Proving the ground-state spin of a seven-site cluster with 12 bonds as the repulsion varies

The seven sites have one orbital each, and the 12 bonds are 1–2–…–7, 1–7, 2–7, 3–5, 3–6, 3–7 and 4–7. The Hamiltonian is H = −t Σ hᵢⱼ + Σ εᵢnᵢ + U Σ nᵢ↑nᵢ↓, where hᵢⱼ = Σσ (c†ᵢσ cⱼσ + h.c.) hops along a bond. Here t = 1, so energies are in units of t. The site energy εᵢ is −3 on site 5, and 0 elsewhere.

E(S) is the finite model's lowest energy with eight electrons and total spin S. Which spin is lowest at each point of 3 ≤ U ≤ 8?

Lower bounds are rounded down, intervals where the spin is proved are rounded inwards, and those that contain a crossing outwards. Percentages come from the printed intervals.

The one-electron levels are −4.468, −2.405, −0.325, 0, 0.513, 1.631 and 2.055, so eight free electrons close a shell below a gap of 0.513. Values on a grid prove nothing in between, but each E is a minimum of functions linear in U, and so is concave. It therefore lies above the chord through any two lower bounds, between their points, and below the straight line ⟨H(U)⟩ of any one trial state, whose slope is that state's number of doubly occupied sites. The lower bounds below come from verified Cholesky factorizations (the numbers of multiplets are 490 for S = 0 and 588 for S = 1; 1.2 s in all), and the lines from the lowest state at each point, rounded upwards.

U | E(0) ≥ | line above E(0) | E(1) ≥ | line above E(1) | other spins ≥
3 | −7.7860 | −12.9251 + 1.7131U | −7.7639 | −13.0364 + 1.7576U | −6.9466
3.5 | −6.9522 | −12.636 + 1.624U | −6.9143 | −12.65 + 1.6388U | −6.2098
4 | −6.1603 | −12.3422 + 1.5456U | −6.1254 | −12.2032 + 1.5195U | −5.5002
4.5 | −5.4049 | −12.0546 + 1.4778U | −5.3901 | −11.8135 + 1.4275U | −4.8156
4.8 | −4.9671 | −11.8877 + 1.4419U | −4.9681 | −11.6252 + 1.3869U | −4.4158
5 | −4.6809 | −11.7794 + 1.4198U | −4.6931 | −11.5141 + 1.3643U | −4.1533
6 | −3.3095 | −11.2765 + 1.3279U | −3.3737 | −11.0601 + 1.2811U | −2.8846
8 | −0.8073 | −10.2891 + 1.1853U | −0.9190 | −10.3872 + 1.1836U | −0.5075

The lines above E(1) from U = 6 and 8 meet at U ≈ 6.90154, at a height of −2.2185. The nearest rival chord, under E(0), is at −2.1816 there and clears both ends too, so S = 1 on that whole interval. Between U = 4.5 and 4.8, the chord under E(1) minus the line −12.0546 + 1.4778U above E(0) goes from 0.0144 to −0.00694, which gives S = 0 from 4.5 up to 4.702. Between U = 5 and 4.8, the chord under E(0) minus the line −11.5141 + 1.3643U above E(1) goes from 0.0117 to −0.00164, which gives S = 1 from 5 down to 4.825. The points were chosen one at a time, each near the middle of a long stretch that was still open. Using every interval's chords and the lines from its two ends, they decide this much:

point added | proved | share of the range left open
3 and 8 | S = 0 on (3, 3.06); S = 1 on (7.48, 8) | 88%
6 | S = 0 on (3, 3.08); S = 1 on (5.7, 8) | 52%
4 | S = 0 on (3, 3.29) and (3.63, 4.2); S = 1 on (5.56, 8) | 34%
5 | S = 0 on (3, 3.29) and (3.63, 4.3); S = 1 on (4.9, 8) | 19%
4.5 | S = 0 on (3, 3.29) and (3.63, 4.67); S = 1 on (4.87, 8) | 11%
3.5 | S = 0 on (3, 4.67); S = 1 on (4.87, 8) | 4.0%
4.8 | S = 0 on (3, 4.756); S = 1 on (4.787, 8) | 0.62%

The singlet and the triplet cross somewhere in 4.756 ≤ U ≤ 4.787. At U = 4.8 their lines' slopes are 1.4419 and 1.3869, so raising U favours the triplet.